Random pinning in a harmonic trellis lattice: the zero-point energy

Atoms of mass 1 on the infinite trellis lattice (the 3.3.3.4.4 tiling, of ladders joined by zigzag bonds) have one displacement x each. A site has 2 leg bonds, 1 rung bond and 2 zigzag bonds. A bond costs ½K(x_i − x_j)², with K = 2 (leg), 2 (rung) and 1 (zigzag), and each site has a tether 4x². Independently, with probability 1/2, each tether has its stiffness multiplied by 16.
Bound the quantum ground-state energy per atom, e, with ħ = 1.

Bounds and ranges, including those in percent, are rounded outwards (lower ends down, upper ends up). Gaps and other percentages come from the printed bounds.

Let ξ = 1 or 16 be the factor on a tether's stiffness, so that ξ_k = ⟨ξᵏ⟩ = 17/2, 257/2, 4097/2, 65537/2. With D the force-constant matrix in mass-weighted coordinates, e = ½ tr √D per atom. This is 1.985338 to 1.985339 if every ξ = 1, and 5.830398 to 5.830399 if every ξ = 16. It is jointly concave in the ξ's and, as a trace norm, jointly convex in their square roots. By Jensen's inequality, the uniform crystal with ξ = 17/2 gives e ≤ 4.358, and that with ξ = 25/4 = ⟨√ξ⟩² gives e ≥ 3.805. Raising one ξ lowers D^(−1/2), and with it the slope of e in any other, so e is also concave in the probability. Two pure domains thus give e ≥ 1/2 × 1.985338 + 1/2 × 5.830398 ≥ 3.907.

At most μ₀ = 1 mode per atom can have ω > 0. The moments μ_k = tr Dᵏ per atom are sums over closed walks on the atoms. Staying has the weight (8 + 8ξ)/m, and stepping along a bond −K/m. Using one tether j times brings a factor ξ_j:
μ₁ = 8 + 8ξ₁ = 76
μ₂ = 78 + 128ξ₁ + 64ξ₂ = 9390
μ₃ = 836 + 1872ξ₁ + 1536ξ₂ + 512ξ₃ = 1262956
μ₄ = 9526 + 26752ξ₁ + 28160ξ₂ + 1792ξ₁² + 16384ξ₃ + 4096ξ₄ = 171767350

Now 2e sums ω over the modes, and μ_k sums ω²ᵏ. By Hölder's inequality, e ≤ ½√(μ₀μ₁) ≤ 4.3589 and e ≥ ½√(μ₁³/μ₂) ≥ 3.4186. Polynomials that are nonnegative for ω ≥ 0 and have no odd power beyond ω, summed over the modes, do better:
(ω − 4)²(ω − 12)²(ω² + 32ω + 304) = ω⁶ − 368ω⁴ + 60160ω² − 393216ω + 700416 ≥ 0, so 786432e ≤ 700416μ₀ + 60160μ₁ − 368μ₂ + μ₃, or e ≤ 3.9165.
ω(ω − 5)²(ω − 12)²(349ω³ + 11866ω² + 139141ω + 589560) = 349ω⁸ − 121562ω⁶ + 13913389ω⁴ − 701794800ω² + 2122416000ω ≥ 0, so 4244832000e ≥ 701794800μ₁ − 13913389μ₂ + 121562μ₃ − 349μ₄, or e ≥ 3.8329.

Such polynomials with n double roots need the moments up to μ_2n, and the best roots are Gauss nodes. The moments are exact, from an expansion in the fluctuations of ξ with the listed number of terms.
n | μ_2n/μ_(2n−1) | terms | e ≥ | e ≤ | gap/upper bound | seconds from n − 1 to n
2 | 136 | 27 | 3.8947 | 3.9131 | 0.47% | 0.002
3 | 136 | 92 | 3.9050 | 3.9117 | 0.17% | 0.002
4 | 136 | 297 | 3.91024 | 3.91059 | 0.0090% | 0.003
5 | 137 | 922 | 3.910436 | 3.910573 | 0.0035% | 0.005
6 | 137 | 2808 | 3.910552 | 3.910560 | 0.00020% | 0.01
In all, 3.910552 ≤ e ≤ 3.910560.

The random mixture lies 0.068% to 0.069% above two pure domains. At other probabilities, with n = 11:
probability | μ₁ | μ₂ | e ≥ | e ≤ | excess over domains
0.1 | 28 | 2094 | 2.370846 | 2.370847 | 0.042% to 0.043%
0.25 | 46 | 4830 | 2.948663 | 2.948664 | 0.069% to 0.070%
0.75 | 106 | 13950 | 4.871114 | 4.871115 | 0.040% to 0.041%
0.9 | 124 | 16686 | 5.446833 | 5.446834 | 0.017% to 0.018%